Lowest level of a polyomino of 16 squares with free and attractive walls

· · A · · ·
B C D E F G
H I J K L M
· N O P · ·

In the union of these 16 unit squares, a particle has the energy ∫|∇ψ|² + ∮αψ², so that ∂ψ/∂n + αψ = 0 on the boundary. Here α = −1 along the right of P; and α = 0 (free, or Neumann) on every other wall. Bound the lowest eigenvalue λ, in the continuum. Which shared edges matter most to the lower bound?

Bounds are rounded outwards (lower ones down, upper ones up). Gaps and losses come from the printed bounds.

A constant ψ gives λ ≤ (−1×1)/16 = −1/16. Along a straight run of squares, the energy per unit probability is at least the lowest level of an interval with the same length and end coefficients.

direction | runs | length | α at the ends | level ≥
along x | A | 1 | 0, 0 | 0
along x | BCDEFG, HIJKLM | 6 | 0, 0 | 0
along x | NOP | 3 | −1, 0 | −1.010
along y | ADJO | 4 | 0, 0 | 0
along y | BH, FL, GM | 2 | 0, 0 | 0
along y | CIN, EKP | 3 | 0, 0 | 0

No square's two runs are cheaper than N's, so slicing gives λ ≥ −1.01.

From above, try a piecewise bilinear ψ with these corner values:

 ·  ·  4  3  ·  ·  ·
 3  3  4  4  5  4  4
 3  3  4  5  5  5  4
 3  4  5  7 10  5  5
 ·  4  5  8 19  ·  ·

Summed over A to P, ∫|∇ψ|² = (4 + 0 + 6 + 4 + 4 + 4 + 4 + 4 + 12 + 28 + 96 + 100 + 4 + 6 + 40 + 508)/6 = 412/3 and ∫ψ² = (508 + 324 + 444 + 652 + 814 + 814 + 652 + 382 + 582 + 1006 + 1686 + 1450 + 814 + 732 + 1426 + 4594)/36 = 4220/9. The integral of ψ² is 217 where α = −1. So λ ≤ −717/4220 ≤ −0.1699.

Hersch's method gives each shared edge its own number p, and adds p∫ψ² over that edge to the energy on one side and −p∫ψ² on the other, which changes nothing in total. Each square then separates into intervals with these Robin coefficients at their ends (α at walls), and λ is at least the lowest square's level. The table gives each interval's two coefficients and its ground state, with rounded constants and coordinates measured within the square, and adds up the exact levels, each rounded down.

square | x ends: ground state | y ends: ground state | level ≥
A | (0, 0): 1 | (−0.28, 0): cosh(0.555(1−y)) | −0.309
B | (0, −0.21): cosh(0.475x) | (−0.09, 0): cosh(0.305(1−y)) | −0.226 − 0.093 = −0.319
C | (0.21, −0.23): cosh(0.262x + 1.1) | (−0.22, 0): cosh(0.487(1−y)) | −0.069 − 0.238 = −0.307
D | (0.23, −0.14): cos(0.237x − 0.77) | (−0.49, 0.28): cosh(0.610(1−y) + 0.50) | 0.056 − 0.373 = −0.317
E | (0.14, 0.08): cos(0.464x − 0.29) | (−0.45, 0): cosh(0.725(1−y)) | 0.215 − 0.527 = −0.312
F | (−0.08, 0.23): cos(0.354x + 0.22) | (−0.38, 0): cosh(0.658(1−y)) | 0.125 − 0.434 = −0.309
G | (−0.23, 0): cosh(0.499(1−x)) | (−0.06, 0): cosh(0.247(1−y)) | −0.249 − 0.062 = −0.311
H | (0, −0.35): cosh(0.628x) | (0, 0.09): cos(0.296y) | −0.395 + 0.087 = −0.308
I | (0.35, −0.4): cosh(0.440x + 1.1) | (−0.28, 0.22): cosh(0.352(1−y) + 0.73) | −0.194 − 0.125 = −0.319
J | (0.4, −0.53): cosh(0.598x + 0.81) | (−0.3, 0.49): sin(0.201(1−y) + 0.39) | −0.358 + 0.040 = −0.318
K | (0.53, 0.68): cos(1.05x − 0.47) | (−1.09, 0.45): cosh(1.19(1−y) + 0.40) | 1.093 − 1.406 = −0.313
L | (−0.68, 0.33): cosh(0.804(1−x) + 0.44) | (0, 0.38): cos(0.580y) | −0.647 + 0.336 = −0.311
M | (−0.33, 0): cosh(0.608(1−x)) | (0, 0.06): cos(0.243y) | −0.370 + 0.058 = −0.312
N | (0, −0.48): cosh(0.753x) | (0, 0.28): cos(0.506y) | −0.568 + 0.255 = −0.313
O | (0.48, −0.69): cosh(0.762x + 0.74) | (0, 0.3): cos(0.522y) | −0.581 + 0.272 = −0.309
P | (0.69, −1): cosh(1.05x + 0.79) | (0, 1.09): cos(0.887y) | −1.107 + 0.787 = −0.320

Hence λ ≥ −0.320, set by P. Subdividing tightens this. Each row below uses the optimal p on its grid for the lower bound, and Rayleigh–Ritz with piecewise biquadratic functions for the upper one. Graded parts grow as 1:3:5:… from both ends.

parts per side | numbers p | functions | lower | upper | gap/(−upper) | time
1 | 22 | 85 | −0.315 | −0.249 | 27% | 10 ms
2 equal | 108 | 297 | −0.287 | −0.257 | 12% | 20 ms
4 graded | 472 | 1105 | −0.2701 | −0.2621 | 3.1% | 60 ms
8 graded | 1968 | 4257 | −0.2651 | −0.2629 | 0.84% | 0.2 s
16 graded | 8032 | 16705 | −0.26366 | −0.26312 | 0.21% | 1.0 s

The undivided squares give −0.3150 with optimal p. Here one edge at a time is held at p = 0, a plain Neumann cut, and the others are re-optimized.

edge | size of its best p | λ ≥ | loss
K–P | 1.09 | −0.8997 | 0.5847
O–P | 0.70 | −0.4835 | 0.1685
K–L | 0.69 | −0.3810 | 0.0660
J–K | 0.53 | −0.3482 | 0.0332
N–O | 0.48 | −0.3377 | 0.0227
D–J | 0.49 | −0.3267 | 0.0117
E–K | 0.46 | −0.3265 | 0.0115
J–O | 0.31 | −0.3248 | 0.0098
I–J | 0.41 | −0.3226 | 0.0076
F–L | 0.39 | −0.3222 | 0.0072
L–M | 0.34 | −0.3210 | 0.0060
A–D | 0.29 | −0.3208 | 0.0058
I–N | 0.28 | −0.3193 | 0.0043
H–I | 0.36 | −0.3189 | 0.0039

No other edge costs more than the last row.